A three-state model of the dipole moment μ_z of stibine, bounded by hand

Stibine, SbH₃, has three equal bonds from Sb, spaced evenly about the z axis at the polar angle ∠HSbz, one of them in the yz plane. It has Sb–H = 1.72 Å and ∠HSbz = 56°. Take the Coulomb Hamiltonian Ĥ of 8 electrons (18 more are frozen) in 8 orbitals: 4a₁² 4e⁴ 5a₁² of Hartree–Fock (RHF) in def2-TZVP (whose core potential replaces a further 28 electrons, not counted in the labels), and the span of their 4 most occupied MP2 natural virtuals. A is the dipole moment μ_z, Σqz over all charges q, about the centre of nuclear charge (in D).

Keep only the RHF determinant Φ and the normalized parts 4e² → 5e² of ĤΦ and 4e → 5e of AΦ. In that order, rounding defines a finite model. With rows separated by semicolons, the energy above Φ's, in 0.01 Eh, is
H = [0, 11, 0; 11, 93, 8; 0, 8, 51],
and A = −0.387 + 0.1B, with
B = [0, 0, 49; 0, 56, 42; 49, 42, 28].
Enclose ⟨B⟩ in the lowest eigenvector ψ of H, whose eigenvalue is E₀. Bounds are rounded outwards.

The bounds on s² and 2sΔ, and the second proof's energy U, are rounded up before they are used. Widths and the percentage come from the printed numbers.

Without its first row and column, H has Gershgorin discs that start at 93 − 8 = 85 and 51 − 8 = 43. By interlacing, its second eigenvalue is at least β = 43. The discs of B give −63 ≤ B ≤ 119. A trial vector with mean energy U and variance σ² is within an angle of ψ whose sine s obeys s² ≤ σ²/(σ² + (β − U)²). If B has mean b and variance Δ² in it, splitting ψ along and across it gives b − 2sΔ − s²(b + 63) ≤ ⟨B⟩ ≤ b + 2sΔ + s²(119 − b).

Φ itself has U = b = 0, σ² = 11² = 121 and Δ² = 49² = 2401. So s² ≤ 121/(121 + 43²) ≈ 0.0615, 2sΔ ≤ 24.4, and ⟨B⟩ lies in [−29, 32].

First-order perturbation theory gives (1, −11/93, 0/51), and 20 times that rounds to v = (20, −2, 0). Then v·v = 404, Hv = (−22, 34, −16) and Bv = (0, −112, 896), so U = −508/404 ≈ −1.25743, σ² = 1896/404 − U² ≈ 3.1119, b = 224/404 ≈ 0.554 and Δ² = 815360/404 − b² ≈ 2018. So s² ≤ 3.1119/(3.1119 + 44.257²) ≈ 0.00159, 2sΔ ≤ 3.59, and ⟨B⟩ lies in [−3.2, 4.4].

Correcting each entry but the first by its residual over H_ii − U gives (20, −2 − 31.5/94.3, 16/52.3), and 5 times that rounds to v = (100, −12, 2). Then v·v = 10148, Hv = (−132, 0, 6) and Bv = (98, −588, 4452), so U = −13188/10148 ≈ −1.2995664, σ² = 17460/10148 − U² ≈ 0.031663, b = 25760/10148 ≈ 2.538 and Δ² = 20175652/10148 − b² ≈ 1982. So s² ≤ 0.031663/(0.031663 + 44.3²) ≈ 1.62×10⁻⁵, 2sΔ ≤ 0.359, and ⟨B⟩ lies in [2.17, 2.90].

Correcting each entry but the first by its residual over H_ii − U gives (100, −12 + 15.6/94.3, 2 − 8.6/52.3), and 5 times that rounds to v = (500, −59, 9). Then v·v = 253562, Hv = (−649, 85, −13) and Bv = (441, −2926, 22274), so U = −329632/253562 ≈ −1.300005521, σ² = 428595/253562 − U² ≈ 0.00028230, b = 593600/253562 ≈ 2.341 and Δ² = 504887033/253562 − b² ≈ 1986. So s² ≤ 0.00028230/(0.00028230 + 44.3²) ≈ 1.44×10⁻⁷, 2sΔ ≤ 0.0339, and ⟨B⟩ lies in [2.307, 2.375].

A second proof needs no gap. If H + λB − L is positive, its mean in ψ gives λ⟨B⟩ ≥ L − E₀ ≥ L − U, with U = −1.3 from the last v. Each L is just under the lowest eigenvalue of H + λB, found numerically, at the best of 12 round λ of each sign. For λ = 0.001 and L = −1.29771 that matrix is [1.29771, 11, 0.049; 11, 94.35371, 8.042; 0.049, 8.042, 52.32571]. Eliminating from the last row up, exactly but shown rounded, leaves [1.297664, 10.992469; 10.992469, 93.117726], and finally 1.297664 − 10.992469²/93.117726 ≈ 1×10⁻⁵. All pivots are positive, so ⟨B⟩ ≥ (−1.29771 + 1.3)/0.001 = 2.29.

For λ = −0.001 and L = −1.30241 that matrix is [1.30241, 11, −0.049; 11, 94.24641, 7.958; −0.049, 7.958, 52.27441]. Eliminating from the last row up, exactly but shown rounded, leaves [1.302364, 11.00746; 11.00746, 93.034923], and finally 1.302364 − 11.00746²/93.034923 ≈ 1×10⁻⁵. All pivots are positive, so ⟨B⟩ ≤ (−1.30241 + 1.3)/(−0.001) = 2.41.

The first proof's best interval is 1.8 times narrower than the second's. Together they put ⟨B⟩ in [2.307, 2.375], and this model's ⟨A⟩ in [−0.1563, −0.1495] D. Diagonalization (uncertified) gives E₀ = −1.30001, a second eigenvalue of 49.6 against β = 43, and ⟨B⟩ = 2.350, of whose size the width is 2.9%. With all ¹A′ states of these orbitals, ⟨A⟩ would be −0.28; the bounds cover neither the truncation nor the rounding.